A moment bootstrap for the infinite-U Hubbard model on the chain at n = 5/8

Spin-½ electrons move on an infinite one-dimensional lattice, and the operators c are projected so that no site is doubly occupied. The bonds are j–(j+1). Each site has two bonds.

  H = −Σ_bonds t T_ij,

with T_ij = Σ_σ (c†_iσ c_jσ + h.c.) and n_i = n_i↑ + n_i↓. Here t = 1. There are n = 5/8 electrons per site, and e is the ground-state energy per site. Which families of operators raise the lower bound on e most?

Bounds on e are rounded outwards (lower ones down, upper ones up), and a tiny safety margin can shift even round values. Gaps and percentages come from the rounded bounds.

For any operators O_a, the matrix ⟨O_a† O_b⟩ is positive semidefinite. The expectation values (moments) of a ground state averaged over the symmetries of H obey this. So the least energy of all symmetric moments that do, and that have the given density, is a lower bound, which a sum of squares certifies. The equation of motion
  [c_1↑, H] = −[c_0↑ + c_2↑] + 0.5 n_1 [c_0↑ + c_2↑] − (S_1·σ [c_0 + c_2])↑
suggests which O to try, with S_i the spin at i and σ the Pauli matrices.

Positive density matrices on single bonds, kept throughout, give e ≥ −0.75001. At that optimum the amplitudes g = ⟨c†_i↑ c_j↑⟩ around a site have Σg² = 2 × 0.1875² ≈ 0.070, within Pauli's limit ⟨n↑⟩(1 − ⟨n↑⟩) = 0.313 × 0.687 ≈ 0.215. Operators are taken from windows: those of radius 0 to 15, counted in bonds, around the sites 0 1 2 3 4 5 6 7 hold 8, 10, 12, 14, …, 36 and 38 sites. Taking as O every c_i and c†_i in the largest window gains nothing at this precision. That optimum has Σg² = 2 × 0.1875² ≈ 0.070. The site is empty, spin up or spin down with probabilities 0.375, 0.3125 and 0.3125, and Cauchy–Schwarz limits Σg² to 0.375 × 0.3125 ≈ 0.117.

Upper bounds come from trial states. Uncorrelated sites, filled at random, have energy 0. A Fermi sea with one fixed spin direction on each site (a net spin of 0.31 per site) gives e ≤ −0.58815. Matrix-product states of bond dimension 16 and 40 give e ≤ −0.58808 and −0.58815, the last with Sᶻ = 5/16 per cell. A gap is the distance from a lower bound to −0.58815, relative to the energy 0.58815 gained over the uncorrelated sites.

Each round now tries every remaining family and keeps the best. One-site operators fill the window of radius 7, and the others that of radius 6, which has 19 bonds. Here a pair i, j is a bond; a triple i, j, k is any three connected sites; l is two bonds from i; ñ_i = n_i − 2/3. Adjoints and all spin components are included. The 5-site ρ is the density matrix of the sites 0 1 2 3 4. Each entry is the rise of the rounded lower bound, in percent of the distance 0.16186 from −0.75001 to the upper bound, and 0 stands for anything under 0.05.
family | new moments at first | round 1 | round 2
{n_i, S_i, c†_i c_j} | 148 | 86.3 | kept
c_i c_j | 36 | 0 | 0
ñ_i c_j | 107 | 29.4 | 0.1
S_i c_j | 159 | 55.7 | 0
S_i S_j | 53 | 0 | 0
c†_i c_j c_k | 593 | 12.3 | 1.5
ñ_i ñ_j c_k | 189 | 6.6 | 0
S_i c_l | 154 | 0 | 0
5-site ρ | 283 | 78.6 | 11.0
Most of what 5-site ρ offered in round 1 is also supplied by {n_i, S_i, c†_i c_j}. Most of what S_i c_j offered in round 1 is also supplied by {n_i, S_i, c†_i c_j}.

In the ladder each row adds to those above it. The last columns are some uncertified means at one optimum. Sums and limits use their unrounded values.
added | moments | largest matrix | seconds for this solve alone | lower bound | gap | T_ij | S_i·S_j | Σg² | its Cauchy–Schwarz limit
bonds only | 4 | 2 | <0.1 | −0.75001 | 28% | 0.750 | −0.061 | 0.070 | 0.117
c_i | 40 | 38 | <0.1 | −0.75001 | 28% | 0.750 | −0.074 | 0.070 | 0.117
{n_i, S_i, c†_i c_j} | 188 | 61 | 0.2 | −0.61031 | 3.8% | 0.610 | −0.026 | 0.047 | 0.117
5-site ρ | 449 | 61 | 0.8 | −0.59243 | 0.73% | 0.592 | −0.034 | 0.044 | 0.117

From the bound −0.59243 after round 2, leaving out {n_i, S_i, c†_i c_j} costs 0.03038; 5-site ρ costs 0.01788; c_i costs next to nothing.

Result: −0.59243 ≤ e ≤ −0.58815, a gap of 0.73%.